The saturation field of a spin-½ Heisenberg strip with three sites and two triangles per cell

Each cell n ∈ ℤ has spins aₙ, bₙ and cₙ of length ½ (ħ = 1), and

H = H₀ − h Sᶻ_total, with H₀ = Σₙ [−aₙ·bₙ − aₙ·cₙ − aₙ·aₙ₊₁ + 1.5 (bₙ·cₙ + cₙ·aₙ₊₁)].

Bracket h_sat, the least h at which the polarized state is a ground state.

Bounds and percentage ranges are rounded outwards (lower ends down, upper ends up), but values after ≈ are rounded to the nearest. Excesses come from the printed numbers.

The polarized state has ⟨H₀⟩ = −3 × 1/4 + 2 × 1.5 × 1/4 = 0 per cell. A magnon (one spin lowered by a step) of momentum k costs an eigenvalue of h + T, where the Hermitian matrix T has

T_aa = 1.25 − cos k, T_bb = −0.25, T_cc = −1, T_ab = −0.5, T_ac = −0.5 + 0.75 e^(−ik), T_bc = 0.75.

With u = cos k, det(h + T) = h³ − uh² + 2uh − 2.9375h − 0.4375u + 0.4375. This is h(h² − h − 0.9375) at k = 0 and h³ + h² − 4.9375h + 0.875 at k = π. Over all k, the largest root in h occurs at k = π. Below it a magnon lowers the energy, so h_sat ≥ h₁ ≈ 1.65870.

For each spin let ν = ½ − Sᶻ and β = S⁺. Then, summing the quadratic form over sites, H = const + β†(h + T)β + V, with

V = Σₙ [−ν(aₙ)ν(bₙ) − ν(aₙ)ν(cₙ) − ν(aₙ)ν(aₙ₊₁) + 1.5 [ν(bₙ)ν(cₙ) + ν(cₙ)ν(aₙ₊₁)]].

Magnons attract through ν(aₙ)ν(bₙ), ν(aₙ)ν(cₙ) and ν(aₙ)ν(aₙ₊₁), so h₁ might not suffice.

N magnons that change H₀ by E prove h_sat ≥ −E/N. On Bloch sums of the magnon pairs a₁c₁, b₁c₂, c₁b₂ and c₁c₂ with momentum π, H₀ changes by [[−0.75, 0, 0, −0.75], [0, −1.25, 0, 0.75], [0, 0, −1.25, 0.75], [−0.75, 0.75, 0.75, −2]], with lowest level at most −2.9284, so h_sat ≥ 1.4642, not yet above h₁. Each row below limits the span from the first magnon to the last, in sites ordered a₁, b₁, c₁, a₂, …, which cramps the larger N.

N | greatest span | states | momentum | mean span | h_sat ≥ | above h₁?
2 | 48 | 144 | π | 3.0 | 1.66375 | yes
3 | 24 | 828 | 0 | 6.2 | 1.67341 | yes
4 | 16 | 1680 | 0 | 9.2 | 1.67863 | yes
5 | 12 | 1485 | π | 11.5 | 1.59800 | no
6 | 12 | 2376 | 0 | 11.4 | 1.30910 | no

The four magnons favour c₁c₂c₃c₄ (23%), c₁c₂c₃b₄ (6.6%) and c₁c₂b₃c₄ (6.2%), with the rest spread over other configurations. A matrix-product state of bond dimension 16 has ⟨H₀⟩ ≤ −1.694355 and ⟨Sᶻ⟩ ≥ 0.500000 per cell, which gives h_sat ≥ (0 + 1.694355)/(1.5 − 0.500000) ≥ 1.69435.

From above, H is the sum of the translates of

K = −a₁·b₁ − a₁·c₁ − a₁·a₂ + (3/2) (b₁·c₁ + c₁·a₂) − h[(1/2) (aᶻ₁ + aᶻ₂) + bᶻ₁ + cᶻ₁],

whose polarized state lies below all its states with 1, 2, 3 and 4 magnons beyond h ≈ 2.054, 1.190, 0.846 and 0.000, so h_sat ≤ 2.054. Longer runs of sites, and added terms that cancel between translates, give these upper bounds:

best cluster tried of each length | equal shares | best terms added | excess over 1.69435 | time
a₁…a₂ | 2.054 | 1.6957 | 0.080% | 0.05 s
c₁…a₃ | 2.116 | 1.6957 | 0.080% | 0.06 s
b₁…a₃ | 2.088 | 1.69518 | 0.049% | 0.09 s
a₁…a₃ | 1.902 | 1.69477 | 0.025% | 0.2 s
c₁…a₄ | 1.929 | 1.69464 | 0.017% | 0.3 s
b₁…a₄ | 2.101 | 1.69464 | 0.017% | 0.7 s
a₁…a₄ | 1.850 | 1.69442 | 0.0041% | 7 s

So 1.69435 ≤ h_sat ≤ 1.69442, which exceeds h₁ by 2.1 to 2.2%. The lower bound comes from the matrix-product state, and the upper from the row a₁…a₄, by separate certificates that are not printed.

With coupling g on bₙ·cₙ + cₙ·aₙ₊₁, and 2, 3 and 4 magnons kept within spans of only 32, 16 and 10 sites, which can understate or hide their binding:

g | h₁ | reached at | from 2 to 4 magnons | best upper bound on b₁…a₄
0.375 | 0.0560 | k = π | not needed | 0.0561
0.75 | 0.5797 | k = π | no clear gain | 0.5871
2.25 | 2.7547 | k = π | 2.7840 (N = 3) | 2.8121
3 | 3.8596 | k = π | 3.9000 (N = 3) | 3.9328
4.5 | 6.0835 | k = π | 6.1394 (N = 3) | 6.1781